Where Temple's bound loses for ¹A₁, ³B₂ and ¹B₂ in He₂H₂⁴⁺ (triangle with a tail, R = 1.5 bohr)

Two electrons move in the continuum around fixed nuclei: He(1), He(2) and H(1) form an equilateral triangle of side R, and H(2) is a distance R beyond H(1), on the line from the triangle's centre, where R = 1.5. In atomic units Ĥ = h₁ + h₂ + 1/r₁₂, with h = −∇²/2 − 2/r_He(1) − 2/r_He(2) − 1/r_H(1) − 1/r_H(2). Energies omit the nuclear repulsion, 1/1.5 + 2·2/1.5 + 4/1.5 + 2·2/2.898 ≈ 7.380. The point group is C2v, with He(1) at (0, 0.75, −0.68), He(2) at (0, −0.75, −0.68), H(1) at (0, 0, 0.62) and H(2) at (0, 0, 2.12). In each of the sectors ¹A₁ (totally symmetric), ³B₂ (transforming like y) and ¹B₂, the levels are E₀ ≤ E₁ ≤ …, with each multiplet counted once. How is a trial function's residual spread over kinetic energy, and what does weighting it gain?

Bounds are rounded outwards (lower ones and ρ down, upper ones up), and gaps and percentages come from the printed numbers. Gaps, w and w·m are rounded up, and shares of ‖r‖² down.

Certified lower bounds on the levels of h include −4.753 (1a₁), −3.799 (1b₂), −3.158 (2a₁) and −1.944 (2b₂). Their sums bound the levels of Ĥ, as the repulsion is positive. Bazley's projection, 1/r₁₂ ≥ (Q r₁₂ Q)⁻¹ with Q spanned by the pairs of 37 orbitals, restores part of it:

sector | some low configurations without repulsion | Bazley's E₀ ≥ | Bazley's E₁ ≥
¹A₁ | (1a₁)² −9.506, 1a₁ 2a₁ −7.911, (1b₂)² −7.598 | −8.588 | −7.246
³B₂ | 1a₁ 1b₂ −8.552, 1b₂ 2a₁ −6.957, 1a₁ 2b₂ −6.697 | −7.912 | −6.408
¹B₂ | 1a₁ 1b₂ −8.552, 1b₂ 2a₁ −6.957, 1a₁ 2b₂ −6.697 | −7.451 | −6.399

For a normalized ψ of K symmetrized correlated Gaussians, λ = ⟨Ĥ⟩ is an upper bound and r = (Ĥ − λ)ψ is the residual. If λ < ρ ≤ E₁, then (Ĥ − E₀)(Ĥ − ρ) ≥ 0, which gives Temple's E₀ ≥ λ − ‖r‖²/(ρ − λ). Even with half its kinetic energy, h is certified to stay above −7.2. So with T the electrons' kinetic energy and any s > 0, Ĥ + c ≥ (T + s)/2 for c = 14.4 + s/2. Dividing the product by Ĥ + c discounts the residual's short wavelengths, and gives the weighted bound E₀ ≥ λ − μ(ρ + c)/(ρ − λ) for a certified μ ≥ 2⟨r|(T + s)⁻¹|r⟩. Both norms are rounded up far enough to cover the rounding of λ.

Both norms come from m(t) = ⟨r|exp(−tT)|r⟩, in which kinetic energies above about 1/t are damped: ‖r‖² = m(0), and μ must be at least 2∫exp(−st)m(t)dt over t > 0. That integrand is convex, so trapezoids overestimate it, and any μ ≥ Σ w·m will do. The weight w is exp(−st) times the lengths of the intervals beside t, with 2/s for the unbounded one. Each sector's first table has m for several bases, and that sum for the largest, all rounded up. Its second compares some smaller bases' gaps with their error, estimated by the height δ of their λ above the best one.

¹A₁ has ρ = −7.246, s = 2 and c = 15.4:

t | m, K = 16 | m, K = 64 | m, K = 256 | w | w·m
0 | 2.34 | 0.476 | 0.0752 | 5.00×10⁻⁶ | 3.76×10⁻⁷
5×10⁻⁶ | not computed | not computed | 0.00270 | 2.00×10⁻⁵ | 5.40×10⁻⁸
2×10⁻⁵ | not computed | 0.0941 | 0.00105 | 9.50×10⁻⁵ | 9.98×10⁻⁸
0.0001 | not computed | 0.0357 | 0.000360 | 0.000480 | 1.73×10⁻⁷
0.0005 | 0.501 | 0.0117 | 0.000131 | 0.00190 | 2.49×10⁻⁷
0.002 | 0.211 | 0.00382 | 5.84×10⁻⁵ | 0.00947 | 5.54×10⁻⁷
0.01 | 0.0578 | 0.00113 | 1.97×10⁻⁵ | 0.0471 | 9.28×10⁻⁷
0.05 | 0.0110 | 0.000248 | 4.29×10⁻⁶ | 0.172 | 7.38×10⁻⁷
0.2 | 0.00183 | 3.43×10⁻⁵ | 6.23×10⁻⁷ | 0.637 | 3.97×10⁻⁷
1 | 0.000112 | 2.43×10⁻⁶ | 3.59×10⁻⁸ | 0.244 | 8.76×10⁻⁹

The sum is at most 3.58×10⁻⁶. With μ = 3.58×10⁻⁶ and λ = −8.5453732 the gap is 3.58×10⁻⁶·8.154/1.2993732 ≤ 0.0000225, against Temple's 0.0752/1.2993732 ≤ 0.0579. So E₀ ∈ [−8.5453957, −8.5453732].

K | λ | δ | ‖r‖² | μ | Temple gap/δ | weighted gap/δ
1 | −8.190 | 0.355 | 8.78 | 0.657 | 26 | 16
2 | −8.411 | 0.134 | 7.55 | 0.250 | 48 | 13
4 | −8.482 | 0.0634 | 5.79 | 0.129 | 74 | 13
8 | −8.527 | 0.0184 | 3.84 | 0.0378 | 163 | 13
16 | −8.5414 | 0.00397 | 2.34 | 0.00995 | 455 | 16

³B₂ has ρ = −6.408, s = 5 and c = 16.9:

t | m, K = 16 | m, K = 64 | m, K = 256 | w | w·m
0 | 1.97 | 0.457 | 0.0795 | 1.00×10⁻⁶ | 7.95×10⁻⁸
1×10⁻⁶ | not computed | not computed | 0.00499 | 5.00×10⁻⁶ | 2.50×10⁻⁸
5×10⁻⁶ | not computed | not computed | 0.00169 | 1.90×10⁻⁵ | 3.22×10⁻⁸
2×10⁻⁵ | not computed | 0.0478 | 0.000729 | 9.50×10⁻⁵ | 6.93×10⁻⁸
0.0001 | 0.650 | 0.0149 | 0.000289 | 0.000480 | 1.39×10⁻⁷
0.0005 | 0.265 | 0.00481 | 0.000114 | 0.00190 | 2.17×10⁻⁷
0.002 | 0.132 | 0.00189 | 4.61×10⁻⁵ | 0.00941 | 4.34×10⁻⁷
0.01 | 0.0354 | 0.000636 | 1.30×10⁻⁵ | 0.0457 | 5.95×10⁻⁷
0.05 | 0.00659 | 0.000151 | 2.31×10⁻⁶ | 0.148 | 3.42×10⁻⁷
0.2 | 0.000973 | 1.99×10⁻⁵ | 3.03×10⁻⁷ | 0.203 | 6.16×10⁻⁸

The sum is at most 2.00×10⁻⁶. With μ = 2.00×10⁻⁶ and λ = −7.8948845 the gap is 2.00×10⁻⁶·10.492/1.4868845 ≤ 0.0000142, against Temple's 0.0795/1.4868845 ≤ 0.0535. So E₀ ∈ [−7.8948987, −7.8948845].

K | λ | δ | ‖r‖² | μ | Temple gap/δ | weighted gap/δ
4 | −7.850 | 0.0449 | 6.32 | 0.0718 | 98 | 12
8 | −7.883 | 0.0119 | 3.46 | 0.0198 | 197 | 12
16 | −7.8924 | 0.00248 | 1.97 | 0.00505 | 535 | 14
32 | −7.89451 | 0.000375 | 1.05 | 0.000827 | 1884 | 16
64 | −7.894841 | 4.35×10⁻⁵ | 0.457 | 0.000104 | 7066 | 17

¹B₂ has ρ = −6.399, s = 5 and c = 16.9:

t | m, K = 16 | m, K = 64 | m, K = 256 | w | w·m
0 | 2.54 | 0.550 | 0.0942 | 5.00×10⁻⁶ | 4.71×10⁻⁷
5×10⁻⁶ | not computed | not computed | 0.00493 | 2.00×10⁻⁵ | 9.86×10⁻⁸
2×10⁻⁵ | not computed | 0.135 | 0.00184 | 9.50×10⁻⁵ | 1.75×10⁻⁷
0.0001 | not computed | 0.0514 | 0.000606 | 0.000480 | 2.91×10⁻⁷
0.0005 | 0.613 | 0.0172 | 0.000227 | 0.00190 | 4.32×10⁻⁷
0.002 | 0.264 | 0.00568 | 0.000101 | 0.00941 | 9.51×10⁻⁷
0.01 | 0.0852 | 0.00159 | 3.61×10⁻⁵ | 0.0457 | 1.65×10⁻⁶
0.05 | 0.0173 | 0.000370 | 8.47×10⁻⁶ | 0.148 | 1.26×10⁻⁶
0.2 | 0.00302 | 5.45×10⁻⁵ | 1.21×10⁻⁶ | 0.203 | 2.46×10⁻⁷

The sum is at most 5.58×10⁻⁶. With μ = 5.58×10⁻⁶ and λ = −7.3662110 the gap is 5.58×10⁻⁶·10.501/0.9672110 ≤ 0.0000606, against Temple's 0.0942/0.9672110 ≤ 0.0974. So E₀ ∈ [−7.3662716, −7.3662110].

K | λ | δ | ‖r‖² | μ | Temple gap/δ | weighted gap/δ
1 | −6.945 | 0.421 | 9.42 | 0.545 | 41 | 25
2 | −7.215 | 0.151 | 8.00 | 0.200 | 65 | 17
4 | −7.300 | 0.0662 | 5.71 | 0.0977 | 96 | 17
8 | −7.340 | 0.0262 | 4.09 | 0.0415 | 166 | 18
32 | −7.3652 | 0.00101 | 1.17 | 0.00208 | 1199 | 22

At most 2.72 m(t) of ‖r‖² can lie at kinetic energies T < 1/t, so the rest lies higher. That share is shown for the largest basis, using a lower bound on its ‖r‖². The table also gives the factors by which the error and the two norms fall as K grows, and the enclosure's width relative to the ionization energy (the ion's ground energy, from a separate trial function, less this level's upper bound: −4.750 + 8.545 = 3.795 for ¹A₁, −4.750 + 7.894 = 3.144 for ³B₂, −4.750 + 7.366 = 2.616 for ¹B₂).

sector | share of ‖r‖² | K | δ falls by | μ by | ‖r‖² by | width | seconds for the largest basis
¹A₁ | 1 − 2.72·0.00270/0.0750 ≥ 90% at T > 200000 | 4 → 16 | 16 | 13 | 2.5 | 0.00059% | 58
³B₂ | 1 − 2.72·0.00499/0.0793 ≥ 82% at T > 1000000 | 16 → 64 | 57 | 49 | 4.3 | 0.00045% | 61
¹B₂ | 1 − 2.72·0.00493/0.0941 ≥ 85% at T > 200000 | 4 → 32 | 66 | 47 | 4.9 | 0.0023% | 58